Exactly solvable pieces for the mixed-spin (1, 3/2) Heisenberg model on the star lattice with centred triangles, J = (1, 1, 1/2)

Spins 1 (A sites) and 3/2 (B sites) sit on the infinite star lattice with centred triangles. Its 2D cell has eight sites (A1 to A6, B1, B2), and A6(0,−1) is A6 shifted by (0,−1) cells. Each cell's 15 bonds form three symmetry classes:
class 1, J₁ = 1: A1–A2, A1–A3, A2–A3, A4–A5, A4–A6, A5–A6 (making triangles)
class 2, J₂ = 1: A1–A6(0,−1), A2–A4, A3–A5(−1,0) (making dimers)
class 3, J₃ = 1/2: A1–B1, A2–B1, A3–B1, A4–B2, A5–B2, A6–B2 (spokes, making three-arm stars)
H = Σ J Sᵢ·Sⱼ counts each bond once, with ħ = 1. Bound the ground-state energy per site, e.

Decimal bounds are rounded outwards (lower ones down, upper ones up). Gaps and percentages come from the printed numbers.

Let cₖ be the mean of ⟨S·S⟩ over class k. The classes have 3/4, 3/8 and 3/4 bonds per site, so e = (3/4)c₁ + (3/8)c₂ + (3/8)c₃. An operator inequality on a small piece, averaged over its symmetry copies, constrains c₁, c₂ and c₃ in any state. Minimizing e under such constraints gives a lower bound. A piece's sites are numbered as listed, and a sum of spins shares its letter with its quantum number.

Single bonds allow −2 ≤ c₁, c₂ ≤ 1 for spins 1 and 1 and −5/2 ≤ c₃ ≤ 3/2 for spins 1 and 3/2, so e ≥ −51/16, with the optimum c = (−2, −2, −5/2).

Stars.
(a) On the four-arm star {A1, A2, A3, A6(0,−1), B1}, K = S₂+S₃+S₄+S₅ and T = S₁+K give S₁·K = (1/2)T(T+1) − (1/2)K(K+1) − 1, with minimum −11/2 at (K, T) = (9/2, 7/2) (next −9/2 at (7/2, 5/2), then −7/2 at (5/2, 3/2)). Its bonds 1–2, 1–3 (class 1), 1–4 (class 2) and 1–5 (class 3) give 2c₁ + c₂ + c₃ ≥ −11/2, which the last optimum's −17/2 violates.
By (a), e = (3/8)(2c₁ + c₂ + c₃) ≥ −33/16, now at c = (−1, −2, −3/2).

Simplices.
(b) On the tetrahedron {A1, A2, A3, B1}, T = S₁+S₂+S₃+S₄ gives S₁·S₂ + S₁·S₃ + S₁·S₄ + S₂·S₃ + S₂·S₄ + S₃·S₄ = (1/2)T(T+1) − 39/8, with minimum −9/2 at T = 1/2 (next −3 at 3/2, then −1/2 at 5/2). Its bonds 1–2, 1–3, 2–3 (class 1) and 1–4, 2–4, 3–4 (class 3) give 3c₁ + 3c₃ ≥ −9/2, which the last optimum's −15/2 violates.
The new optimum also rests on a piece of an earlier kind.
(c) On the three-arm star {A1, A2, A3, A6(0,−1)}, K = S₂+S₃+S₄ and T = S₁+K give S₁·K = (1/2)T(T+1) − (1/2)K(K+1) − 1, with minimum −4 at (K, T) = (3, 2) (next −3 at (2, 1), then −2 at (1, 0)). Its bonds 1–2, 1–3 (class 1) and 1–4 (class 2) give 2c₁ + c₂ ≥ −4, which the last optimum's −4 just meets.
By c₂ ≥ −2, (c) and (b), e = (3/16)c₂ + (3/16)(2c₁ + c₂) + (1/8)(3c₁ + 3c₃) ≥ −3/8 − 3/4 − 9/16 = −27/16, now at c = (−1, −2, −1/2).

Complete multipartite pieces gain nothing, as c = (−1, −2, −1/2) still satisfies both inequalities kept for these pieces: 2c₁ + 2c₃ ≥ −7, from equal weights on the square {A1, A2, A3, B1} (opposite corners first); and 2c₁ + 3c₃ ≥ −11/2, from equal weights on the braced square {A1, B1, A2, A3}.

Pieces with weighted inner bonds.
(d) On the tailed triangle {A1, A6(0,−1), A2, A3}, K = S₃+S₄, L = S₂+K and T = S₁+L give 2S₁·L + S₃·S₄ = T(T+1) − L(L+1) + (1/2)K(K+1) − 4, with minimum −7 at (K, L, T) = (1, 2, 1) and (2, 3, 2) (next −6 at (0, 1, 0)). Its bonds 1–3, 1–4, 3–4 (class 1) and 1–2 (class 2), counted with their weights, give 5c₁ + 2c₂ ≥ −7, which the last optimum's −9 violates.
(e) On the 5-site piece {A1, A6(0,−1), A2, A3, B1}, K = S₃+S₄+S₅, L = S₂+K and T = S₁+L give 5S₁·L + 2(S₃·S₄ + S₃·S₅ + S₄·S₅) = (5/2)T(T+1) − (5/2)L(L+1) + K(K+1) − 51/4, with minimum −43/2 at (K, L, T) = (3/2, 5/2, 3/2) and (5/2, 7/2, 5/2) (next −39/2 at (1/2, 3/2, 1/2) and (7/2, 9/2, 7/2)). Its bonds 1–3, 1–4, 3–4 (class 1), 1–2 (class 2) and 1–5, 3–5, 4–5 (class 3), counted with their weights, give 12c₁ + 5c₂ + 9c₃ ≥ −43/2, which the last optimum's −53/2 violates.
By c₂ ≥ −2, (d) and (e), e = (1/15)c₂ + (1/20)(5c₁ + 2c₂) + (1/24)(12c₁ + 5c₂ + 9c₃) ≥ −2/15 − 7/20 − 43/48 = −331/240, now at c = (−3/5, −2, −43/90).

Trial states give upper bounds.
Point the spins in a plane, with A1 at 0°, A2 at 60°, A3 at 210°, A4 at 240°, A5 at 30°, A6 at 180°, B1 at 210°, B2 at 30° in every cell. Then c₁ = (1/3)cos 60° + (2/3)cos 150°, c₂ = cos 180° and c₃ = (1/2)cos 0° + cos 150°, so e ≤ −0.8202.
Put A3, A4, A6 and B1 down and A1, A2, A5 and B2 up in every cell. Then 4 of 6, 3 of 3 and 4 of 6 bonds are antiparallel, so c = (−1/3, −1, −1/2) and e ≤ −13/16 = −0.8125.
On each antiparallel bond, with i up and j down, now apply exp(−2iθ SˣᵢSʸⱼ), and write s = sin θ, u = cos θ. These gates commute, and a partner of spin S shortens a site's mean spin by u^(2S). Summing 2S over a site's partners gives m = 7 (A1, A2, A4, A6), 6 (A3, A5) and 4 (B1, B2). With g = uᵐ⁻¹, a gated bond's ⟨S·S⟩ is multiplied by gᵢgⱼ + s(gᵢ + gⱼ), and any other's by u^(2S) for each partner that its ends don't share:
  c₁ = (1/3)u⁴ − (2/3)u¹¹ − (2/3)su⁵ − (2/3)su⁶
  c₂ = −(1/3)u¹⁰ − (2/3)u¹² − (2/3)su⁵ − (4/3)su⁶
  c₃ = (1/2)u² − u⁹ − su³ − su⁶
At s = 0.19, c ≈ (−0.4639, −1.1545, −0.7155) and e ≤ −1.0491.
Or isolate the bonds {A1, A2} and {A4, A5} and the bonds {A3, B1} and {A6, B2}, repeated in every cell. Rotation-averaged ground states make all other bonds vanish. So e ≤ (−2 × 2 − 2 × 5/4)/8 = −13/16 = −0.8125.

Each row keeps the pieces above it, except in the last column. Gaps run from the exact fractions above to the −1.0491 of the gated state, relative to its magnitude.
pieces added | inequalities kept for these pieces (the strongest for each left side) | e ≥ | gap | e ≥ from these and single bonds
single bonds | 6 | −3.1875 | 204% | −3.1875
stars | 9 | −2.0625 | 97% | −2.0625
simplices | 3 | −1.6875 | 61% | −1.6875
complete multipartite pieces | 2 | −1.6875 | 61% | −2.4375
pieces with weighted inner bonds | 66 | −1.3792 | 31% | −1.3792
The last column also rests on:
  3c₁ ≥ −3, from equal weights on the triangle {A1, A2, A3}
  for simplices, e = (3/8)c₂ + (1/8)(3c₁) + (1/8)(3c₁ + 3c₃) ≥ −3/4 − 3/8 − 9/16 = −27/16
  for complete multipartite pieces, e = (1/2)c₁ + (3/8)c₂ + (1/8)(2c₁ + 3c₃) ≥ −1 − 3/4 − 11/16 = −39/16
Of the inequalities kept in all rows together, 72 aren't printed above, as no bound in the table needs them.

So −1.3792 ≤ e ≤ −1.0491. The gated state leaves slack 0.8455 in c₂ ≥ −2, 2.3715 in (d) and 3.7212 in (e). Multiplied by 1/15, 1/20 and 1/24, that is 17%, 36% and 47% of the gap of 0.3301. With e ≤ −1.0491, single bonds and the lettered inequalities force −1.469 ≤ c₁ ≤ 0.703; c₂ ≤ 0.171; −2.203 ≤ c₃ ≤ 0.403.

Varying J₃ alone also uses:
  c₂ + c₃ ≥ −7/2, from equal weights on the two-arm star {A1, A6(0,−1), B1}
  3c₁ + 6c₃ ≥ −9, from weights 2 (1–2, 1–3, 1–4) and 1 (2–3, 2–4, 3–4) on the tetrahedron {B1, A1, A2, A3}
  3c₁ + 3c₂ + 5c₃ ≥ −25/2, from weights 3 (1–2, 1–3, 1–4) and 2 (3–4) on the tailed triangle {A1, A6(0,−1), A2, B1}
  8c₁ + 3c₂ + 7c₃ ≥ −29/2, from weights 3 (1–2, 1–3, 1–4, 1–5) and 2 (3–4, 3–5, 4–5) on the 5-site piece {A1, A6(0,−1), A2, A3, B1}
The bound is then a broken line:
J₃ | optimal c | e ≥
0 to 3/4 | (−3/5, −2, −43/90) | −6/5 − (43/120)J₃
3/4 to 7/8 | (−1/3, −2, −5/6) | −1 − (5/8)J₃
7/8 to 31/30 | (3/19, −2, −53/38) | −12/19 − (159/152)J₃
31/30 to 11/6 | (1/4, −41/24, −13/8) | −29/64 − (39/32)J₃
11/6 to 2 | (1/2, −7/4, −7/4) | −9/32 − (21/16)J₃